Temple's bound for an excited level of Li₂H₃⁸⁺ as a piece of the diamond lattice

Nuclei 1–5, of charges 1, 3, 1, 1, 3, are fixed at (0,1,1), (1,0,2), (1,2,0), (2,3,1) and (3,2,2), in units of 0.8/√3. An electron in ℝ³, at distances r₁, …, r₅ from them, has H = −½Δ − 1/r₁ − 3/r₂ − 1/r₃ − 1/r₄ − 3/r₅ in atomic units. We enclose the lowest level E that transforms like x+y under Cs, about the centroid, from a trial function's mean ⟨H⟩ and variance σ².

Bounds are rounded outwards (lower ones down, upper ones up), and gaps come from the printed numbers. Each basis's ⟨H⟩ and Eckart's numerator are rounded up, and ρ and Eckart's denominator down.

The point group Cs makes the sites within {1,4} and {2,5} equivalent. The distances, which the sums use unrounded, are
site | to 1 | to 2 | to 3 | to 4 | to 5 | others' charge/distance, summed
1 | 0 | 0.8 | 0.8 | 1.31 | 1.53 | 7.72
2 | 0.8 | 0 | 1.31 | 1.53 | 1.31 | 4.96
3 | 0.8 | 1.31 | 0 | 0.8 | 1.31 | 7.09

All trial functions below have E's symmetry. If ρ is at most the next level of that symmetry, then ⟨(H−E)(H−ρ)⟩ ≥ 0, so E ≥ ⟨H⟩ − σ²/(ρ − ⟨H⟩) once ⟨H⟩ < ρ. Birman–Schwinger with N Sturmian shells on each of the 5 sites and a bounded tail certifies these floors under the first three such levels:
N | lowest | second | third | time
2 | −12.6 | −7.35 | −6.11 | 50 ms
4 | −9.63 | −5.34 | −4.18 | 50 ms
6 | −9.21 | −5.08 | −4.07 | 0.2 s
8 | −9.10 | −5.02 | −4.06 | 0.6 s
11 | −9.037 | −4.994 | −4.047 | 6.1 s
So take ρ = −5.

As a first trial function u, add up
e^(−6rᵢ²) for i = 1, and its negative for i = 4;
3e^(−1.2rᵢ²) + 10e^(−6rᵢ²) + 6e^(−40rᵢ²) for i = 2, and its negative for i = 5.
With T = −½Δ and V = T − H, normalized u has ⟨T⟩ = 6.23, ⟨V⟩ = 15.08, ‖Tu‖² = 116.5, 2⟨Tu,Vu⟩ = 336.0 and ⟨V²⟩ = 321.4. So ⟨H⟩ is in [−8.85, −8.84] and σ² = ‖Hu‖² − ⟨H⟩² ≈ 116.5 − 336.0 + 321.4 − 78.3, from unrounded integrals, is at most 23.7, which gives E ≥ −8.85 − 23.7/3.84 ≥ −15.1.

Now give each site Gaussians with exponents 0.12×2.5ʲ, j = 0–32 for s, 0–16 for p, 0–7 for d and 2–5 for f, and keep their combinations of that symmetry; the interval integrals take 24 s. Temple uses the Ritz vector, and Lehmann's bound is Temple's maximized over the basis, which grows in j or in angular momentum, whichever gives the smaller σ². The split is the percentage of σ² within 0.03 of a site, from 0.03 to 0.3, and beyond 0.3 (uncertified).
basis | size | ⟨H⟩ | σ² ≤ | split | Temple | Lehmann | its gap/(−E)
s, j≤4 | 10 | −8.625 | 27.1 | 35/55/10 | −16.11 | −11.54 | 32%
s, j≤7 | 16 | −8.950 | 16.1 | 83/15/2 | −13.03 | −10.63 | 19%
s, j≤11 | 24 | −8.960 | 3.39 | 88/4/8 | −9.82 | −9.63 | 7.4%
s, j≤16 | 34 | −8.960 | 0.681 | 46/13/41 | −9.14 | −9.11 | 1.7%
sp, j≤16 | 153 | −8.9936 | 0.324 | 95/1/4 | −9.075 | −9.056 | 0.69%
sp, j≤21 | 163 | −8.9936 | 0.0479 | 68/6/26 | −9.006 | −9.005 | 0.13%
sp, j≤26 | 173 | −8.99360 | 0.0193 | 20/16/64 | −8.9985 | −8.9977 | 0.046%
spd, j≤26 | 269 | −8.994131 | 0.00417 | 77/4/19 | −8.99518 | −8.99513 | 0.011%
spd, j≤32 | 281 | −8.994131 | 0.00121 | 20/15/65 | −8.99444 | −8.99440 | 0.0030%
spdf, j≤32 | 349 | −8.994147 | 0.000453 | 48/12/40 | −8.99427 | −8.99426 | 0.0013%
In the last row Temple's bound is 0.000453/3.99 ≈ 0.00011 under ⟨H⟩, and beats the Sturmian floor −9.037.

Raising the top exponent from 279397 to 2.7×10⁷ divides σ² by 6.8 and lifts Temple's bound by 0.069, while the unrounded ⟨H⟩ moves by 4×10⁻⁸. A missing cusp costs variance in proportion to (charge × ψ)² at the site. The best ψ has |ψ| = 0.39 at {1,4}, |ψ| = 2.3 at {2,5} and |ψ| < 0.0001 at {3}, which, counting every site, predicts shares of <1%, 100% and <1%; within 0.03 of the sites, the row sp, j≤16 has <1%, 100% and <1%. In the row s, j≤4, Lehmann's vector cuts Temple's error, measured from −8.994147, 2.8-fold although only 41% of it is the wanted state; 48% is the last row's second Ritz state, at −4.98.

Leaving out some of the 349 functions moves the two unrounded bounds as follows:
left out | ⟨H⟩ rises by | Lehmann falls by
j>11 | 3.9×10⁻⁵ | 0.21
exponents up to 0.3 | 6.9×10⁻⁷ | 9.8×10⁻⁷
p | 0.0011 | 0.0061
d | 0.00035 | 0.0022
f | 1.6×10⁻⁵ | 0.00014
those on {1,4} | 0.0042 | 0.0062
those on {2,5} | 0.68 | 0.78
those on {3} | 7.5×10⁻⁶ | 0.00010

With ρ = −7.35 from N = 2, Temple's last gap would be 0.00028 in place of 0.00011. Lehmann's method with two levels under ρ = −4.05 gives E ≥ −8.99424. Its floor for the second level of this symmetry, with the second Ritz value, puts that level in [−4.97650, −4.97634], which is [4.01764, 4.01790] above E. By Eckart's inequality, at most (⟨H⟩ − E)/(ρ − E) ≤ 9.3×10⁻⁵/3.99 ≤ 2.4×10⁻⁵ of the last Ritz vector's squared norm lies outside the true state. Altogether −8.99424 ≤ E ≤ −8.994147.